A one-dimensional cluster A₄B with contact forces

The real line holds four bosons A of mass 2 and one particle B of mass 3. H = Σpᵢ²/2mᵢ + Σgᵢⱼδ(xᵢ − xⱼ) over ten pairs (ħ = 1), where g(AA) = −2 and g(AB) = −1. Is A₄B stable, and where is the bottom E of its spectrum?

Decimal bounds, including those on the margin of stability, are rounded outwards (lower ones down, upper ones up). Percentages come from the printed bounds.

A pair of reduced mass μ has the cusp exp(−κ|x|), with κ = −μg: κ(AA) = 2 × 1 = 2 and κ(AB) = 1 × 6/5 = 6/5. So A₂ is bound at −½ × 2 × 2 = −2 and AB is bound at −½ × 6/5 × 1 = −3/5.

Hall–Post: the internal kinetic energy is the sum of the pairs' relative ones with weights (mᵢ + mⱼ)/11, and each weight divides that pair's energy. That gives E ≥ −6 × 2/(4/11) − 4 × (3/5)/(5/11) = −957/25 = −38.2800.

Barta: E is at least the least Hψ/ψ of any positive ψ. The product ψ of the ten cusps cancels every δ, and decays in each gap at the rate a = Σκ of the pairs spanning it. With vᵢ = −∂ᵢ ln ψ/mᵢ, the three orderings up to reflection have
ordering | a | v | Hψ/ψ = −Σ½mv² | probability
AAAAB | 36/5, 52/5, 48/5, 24/5 | −18/5, −8/5, 2/5, 12/5, 8/5 | −324/25 − 64/25 − 4/25 − 144/25 − 96/25 = −632/25 | 39/77
AAABA | 36/5, 52/5, 48/5, 36/5 | −18/5, −8/5, 2/5, 4/5, 18/5 | −324/25 − 64/25 − 4/25 − 24/25 − 324/25 = −148/5 | 26/77
AABAA | 36/5, 52/5, 52/5, 36/5 | −18/5, −8/5, 0, 8/5, 18/5 | −324/25 − 64/25 − 64/25 − 324/25 = −776/25 | 12/77
The least value, in AABAA, proves E ≥ −776/25 = −31.0400. The probabilities go as 1/Πa, halved for AABAA with no separate mirror image, and averaging gives E ≤ −304/11 ≤ −27.6363.

The v need not be a gradient. Squaring ∂ᵢ + mᵢvᵢ proves E ≥ −max Σ½mv² whenever the separation speeds of two neighbours, before and after their exchange, add up to at least −2g: 4 for AA and 2 for AB. The optimum rounds to this, with v reversed and negated in mirror images.
ordering | v | Σ½mv²
AAAAB | −3.73, −1.73, 0.27, 2.27, 1.95 | 27.83535
AAABA | −3.59, −1.59, 0.41, 0.97, 3.29 | 27.81975
AABAA | −3.44, −1.44, 0, 1.44, 3.44 | 27.8144
In AAAAB, for instance, AA has 2 × 2 = 4 and AB has −0.32 + 2.32 = 2 with AAABA. Hence E ≥ −27.83535.

For an upper bound, let the rate in a gap depend freely on the two groups that it separates: a = 7.1 for A–A₃B, 5.5 for B–A₄, 10.4 for A₂–A₂B and 9.9 for AB–A₃.
ordering | probability | v | Σ½mv² | contacts Σga
AAAAB | 0.4666 | −3.55, −1.65, 0.25, 2.2, 11/6 | 25.27 | −14.2 − 20.8 − 19.8 − 5.5 = −60.3
AAABA | 0.3614 | −3.55, −1.65, 0.25, 14/15, 3.55 | 29.30 | −14.2 − 20.8 − 9.9 − 7.1 = −52
AABAA | 0.1720 | −3.55, −1.65, 0, 1.65, 3.55 | 30.65 | −14.2 − 10.4 − 10.4 − 14.2 = −49.2
The unrounded entries give E ≤ −27.7403, and sums of 3, 8 and 24 such functions, with identical particles told apart and then symmetrized, give −27.7627, −27.7744 and −27.7786 (7.4 s).

Against E ≤ −27.7786, relative gaps are 38% for Hall–Post, 12% for Barta and 0.17% for the unrounded v, whose bound is −27.8255 (10 ms). Uncertified, the optimum's multipliers (and the trial state) give probability 0.431 (0.451) to AAAAB, 0.383 (0.371) to AAABA and 0.186 (0.178) to AABAA, while ⟨δ⟩ is 3.61 (3.60) for AA and 3.08 (3.08) for AB.

The same bound on the fragments gives thresholds of −20 for B + A₄, at least −12.5140 for A + A₃B, −43/5 for AB + A₃ and at least −6.1055 for A₂ + A₂B. So A₄B is stable, by at least 7.7786 and at most 7.8255, against B + A₄.